An expectation value from energy bounds for a three-term power-law potential on the half-line

(a) A particle on the half-line x > 0, with ψ(0) = 0, has H = −d²/dx² + V with V = x²/4 − 10/x + 2/x² (ħ²/2m = 1). E₀ is its lowest energy. Enclose ⟨1/x²⟩₀, the average in the eigenstate of energy E₀.
(b) As in (a), with V = 9x² − 10/x + 2/x².

Bounds are rounded outwards (lower ones down, upper ones up). Gaps and percentages come from the rounded numbers as printed.

(a) Writing ψ = xf(x) makes f a radial function in 3 dimensions, with ∇²f = f″ + 2f′/x and weight x².

If H + λO ≥ e, then E₀ + λ⟨O⟩₀ ≥ e. With an upper bound on E₀, each sign of λ bounds ⟨O⟩₀ from one side. Here O = 1/x². Take f = (1 − x/4)φ with φ = x e^(−9x/4), so that f′/φ = 9x/16 − 11/4 + 1/x. Averaging over the normalized φ², ⟨xⁿ⁺¹⟩/⟨xⁿ⟩ = 2(n + 5)/9, so ⟨1/x²⟩ = 27/16, ⟨1/x⟩ = 9/8, ⟨x⟩ = 10/9, ⟨x²⟩ = 40/27, ⟨x³⟩ = 560/243 and ⟨x⁴⟩ = 8960/2187. Then
  norm = ⟨x²/16 − x/2 + 1⟩ = 5/54 − 5/9 + 1 = 29/54
  kinetic = ⟨81x²/256 − 99x/32 + 139/16 − 11/(2x) + 1/x²⟩ = 15/32 − 55/16 + 139/16 − 99/16 + 27/16 = 39/32
  potential = ⟨x⁴/64 − x³/8 + x²/4 − 5x/8 + 41/8 − 11/x + 2/x²⟩ = 140/2187 − 70/243 + 10/27 − 25/36 + 41/8 − 99/8 + 27/8 = −77387/17496
and E₀ ≤ (39/32 − 77387/17496)/(29/54) < −5.966. That decimal is used below.

For real W(x), integrating ‖f′ + Wf‖² by parts gives H = A†A + U, with A = d/dx + W and U = V + div W − W², where div W = W′ + 2W/x (it is enough to treat f that vanish near x = 0). As A†A ≥ 0, H ≥ inf U, and a number lies under U if the difference can be written with no negative term.

With λ = 1/4, V becomes x²/4 − 10/x + 9/(4x²). For W = 37/15 − 16/(15x),
  div W = 74/(15x) − 16/(15x²) and W² = 1369/225 − 1184/(225x) + 256/(225x²)
  U = x²/4 − 1369/225 + 44/(225x) + 41/(900x²)
  x²(U + 169/30) = x⁴/4 − 203x²/450 + 44x/225 + 41/900 = x(x − 4/5)²(x/4 + 2/5) + (13/450)(x − 68/65)² + 453/32500 ≥ 0
so H + (1/4)O ≥ −169/30 > −5.64. Hence ⟨O⟩₀ ≥ (−169/30 + 5.966)/(1/4) = 499/375 > 1.33.

With λ = −1/10, V becomes x²/4 − 10/x + 19/(10x²). For W = 13/5 − 24/(25x),
  div W = 26/(5x) − 24/(25x²) and W² = 169/25 − 624/(125x) + 576/(625x²)
  U = x²/4 − 169/25 + 24/(125x) + 23/(1250x²)
  x²(U + 317/50) = x⁴/4 − 21x²/50 + 24x/125 + 23/1250 = x(x − 4/5)²(x/4 + 2/5) + (3/50)(x − 8/15)² + 1/750 ≥ 0
so H − (1/10)O ≥ −317/50 = −6.34. Hence ⟨O⟩₀ ≤ (−317/50 + 5.966)/(−1/10) = 187/50 = 3.74.

So 1.33 ≤ ⟨1/x²⟩₀ ≤ 3.74, a gap of 49% of the observable's standard deviation (4.89). Numerically (uncertified) ⟨1/x²⟩₀ ≈ 2.234. On the same scale the lower bound misses it by 18%, and the upper by 31%.

(b) Take f = (1 + 5x)φ with φ = x e^(−5x), so that f′/φ = −25x + 5 + 1/x. Averaging over the normalized φ², ⟨xⁿ⁺¹⟩/⟨xⁿ⟩ = (n + 5)/10, so ⟨1/x²⟩ = 25/3, ⟨1/x⟩ = 5/2, ⟨x⟩ = 1/2, ⟨x²⟩ = 3/10, ⟨x³⟩ = 21/100 and ⟨x⁴⟩ = 21/125. Then
  norm = ⟨25x² + 10x + 1⟩ = 15/2 + 5 + 1 = 27/2
  kinetic = ⟨625x² − 250x − 25 + 10/x + 1/x²⟩ = 375/2 − 125 − 25 + 25 + 25/3 = 425/6
  potential = ⟨225x⁴ + 90x³ + 9x² − 250x − 50 + 10/x + 2/x²⟩ = 189/5 + 189/10 + 27/10 − 125 − 50 + 25 + 50/3 = −1109/15
and E₀ ≤ (425/6 − 1109/15)/(27/2) = −31/135 < −0.22.

With λ = 1/2, V becomes 9x² − 10/x + 5/(2x²). For W = 3x,
  div W = 9 and W² = 9x²
  U = 9 − 10/x + 5/(2x²)
  x²(U + 1) = 10x² − 10x + 5/2 = 10(x − 1/2)² ≥ 0
so H + (1/2)O ≥ −1. Hence ⟨O⟩₀ ≥ (−1 + 31/135)/(1/2) = −208/135 > −1.55.

With λ = −1/2, V becomes 9x² − 10/x + 3/(2x²). For W = 21x/10 + 23/10 − 3/(4x),
  div W = 63/10 + 23/(5x) − 3/(4x²) and W² = 441x²/100 + 483x/50 + 107/50 − 69/(20x) + 9/(16x²)
  U = 459x²/100 − 483x/50 + 104/25 − 39/(20x) + 3/(16x²)
  x²(U + 139/50) = 459x⁴/100 − 483x³/50 + 347x²/50 − 39x/20 + 3/16 = (459/100)(x² − 161x/153 + 1/5)² + (27/1300)(x − 13/30)² + 113x²/165750 ≥ 0
so H − (1/2)O ≥ −139/50 = −2.78. Hence ⟨O⟩₀ ≤ (−139/50 + 31/135)/(−1/2) = 3443/675 < 5.11.

So −1.55 ≤ ⟨1/x²⟩₀ ≤ 5.11, a gap of 85% of the observable's standard deviation (7.88). Numerically (uncertified) ⟨1/x²⟩₀ ≈ 4.147. On the same scale the lower bound misses it by 72%, and the upper by 12%.